Anisotropic Rabi model: bounds on ⟨σz⟩

A doublet (σz = ±1, σ₊ = σ₋† = |↑⟩⟨↓|) couples to an untruncated oscillator a. In units of a's quantum,
H = a†a + σz + 0.6(aσ₊ + a†σ₋) + 1.5(a†σ₊ + aσ₋).
Enclose ⟨σz⟩ in the lowest of the states that H connects to |0,↓⟩ (no quanta).

Bounds are rounded outwards (lower ones down, upper ones up), and pivots are rounded down. Widths come from the printed numbers.

aσ₊ annihilates |0,↓⟩, and a†σ₊ and a†σ₋ alternately generate |0,↓⟩, |1,↑⟩, |2,↓⟩, |3,↑⟩, |4,↓⟩, …. In this chain d(n) = ⟨n|H|n⟩ and β(n) = ⟨n−1|H|n⟩², counting sites from 0.
|2j,↓⟩: d(2j) = 2j − 1, β(2j) = 0.36(2j).
|2j+1,↑⟩: d(2j+1) = (2j+1) + 1 = 2j + 2, β(2j+1) = 2.25(2j+1).
Thus d = −1, 2, 1, 4, 3, 6, 5, 8, … and β = 0, 2.25, 0.72, 6.75, 1.44, 11.25, 2.16, 15.75, ….

The lowest state is a trial state for H + εσz, whose lowest level therefore obeys E(ε) ≤ E(0) + ε⟨σz⟩. So E(0) is needed from above, and E(±ε) from below. The state ψ = (200, −94, 56, −28, 10, −5, 1) has Σψ² = 52882 and Σdψ² = −40000 + 17672 + 3136 + 3136 + 300 + 150 + 5 = −15601, and the links subtract 2(18800√2.25 + 5264√0.72 + 1568√6.75 + 280√1.44 + 50√11.25 + 5√2.16) ≥ 74502.9, so ⟨H⟩ ≤ (−15601 − 74502.9)/52882 ≤ −1.7038. Its own value of σz, (−40000 + 8836 − 3136 + 784 − 100 + 25 − 1)/52882 ≈ −0.635, is no bound.

For ε = 0.05, d(2j) = 2j − 1.05 and d(2j+1) = 2j + 2.05. For any weight q > 0, a link can lower the energy by at most qψ(n)² + (β/q)ψ(n−1)², by a completed square. So H ≥ diag R, with R(n) = d(n) − q(n) − β(n+1)/q(n+1) and q(0) = 0. The weights q(2j) = 0.5(2j) and q(2j+1) = 0.9(2j+1) give
R(2j) = 2j − 1.05 − 0.5(2j) − 2.5 = j − 3.55,
R(2j+1) = 2j + 2.05 − 0.9(2j+1) − 0.72 = 0.2j + 0.43.
Beyond site 6, R(n) ≥ R(8) = 0.45 ≥ x = −1.7364, so there the pivots of H − x, eliminated inwards by p(n) = d(n) − x − β(n+1)/p(n+1), are at least q(n). From q(7) = 6.3, rounding down:
p(6): 6.6864 − 15.75/6.3 → 4.1864
p(5): 7.7864 − 2.16/4.1864 → 7.2704
p(4): 4.6864 − 11.25/7.2704 → 3.139
p(3): 5.7864 − 1.44/3.139 → 5.3276
p(2): 2.6864 − 6.75/5.3276 → 1.4194
p(1): 3.7864 − 0.72/1.4194 → 3.2791
p(0): 0.6864 − 2.25/3.2791 → 0.0002
All are positive, so E(0.05) ≥ −1.7364.

For ε = −0.05, d(2j) = 2j − 0.95 and d(2j+1) = 2j + 1.95. The same q gives R(2j) = j − 3.45 and R(2j+1) = 0.2j + 0.33. Beyond site 6, R(n) ≥ R(8) = 0.55 ≥ x = −1.6727, and from q(7) = 6.3:
p(6): 6.7227 − 15.75/6.3 → 4.2227
p(5): 7.6227 − 2.16/4.2227 → 7.1111
p(4): 4.7227 − 11.25/7.1111 → 3.1406
p(3): 5.6227 − 1.44/3.1406 → 5.1641
p(2): 2.7227 − 6.75/5.1641 → 1.4155
p(1): 3.6227 − 0.72/1.4155 → 3.114
p(0): 0.7227 − 2.25/3.114 → 0.0001
So E(−0.05) ≥ −1.6727.

Hence ⟨σz⟩ ≥ (−1.7364 + 1.7038)/0.05 = −0.652 and ⟨σz⟩ ≤ (−1.7038 + 1.6727)/0.05 = −0.622. With more digits in the energies:
last site kept | ε | lower | upper | width/range of σz
3 | ±0.1 | −0.75 | −0.51 | 0.12
3 | ±0.01 | −1.64 | 0.38 | 1.0
3 | ±0.001 | −10.7 | 9.4 | 10
6 | ±0.1 | −0.652 | −0.620 | 0.016
6 | ±0.01 | −0.647 | −0.626 | 0.011
6 | ±0.001 | −0.73 | −0.55 | 0.090
11 | ±0.1 | −0.652 | −0.621 | 0.016
11 | ±0.01 | −0.6381 | −0.6350 | 0.0016
11 | ±0.001 | −0.63675 | −0.63644 | 1.6e-4

The curvature −E″(0) ≈ 0.30 adds about 0.30|ε| to the width at small ε, while errors in the energies are divided by |ε|. From the row with last site 11 and ε = ±0.001, −0.63675 ≤ ⟨σz⟩ ≤ −0.63644.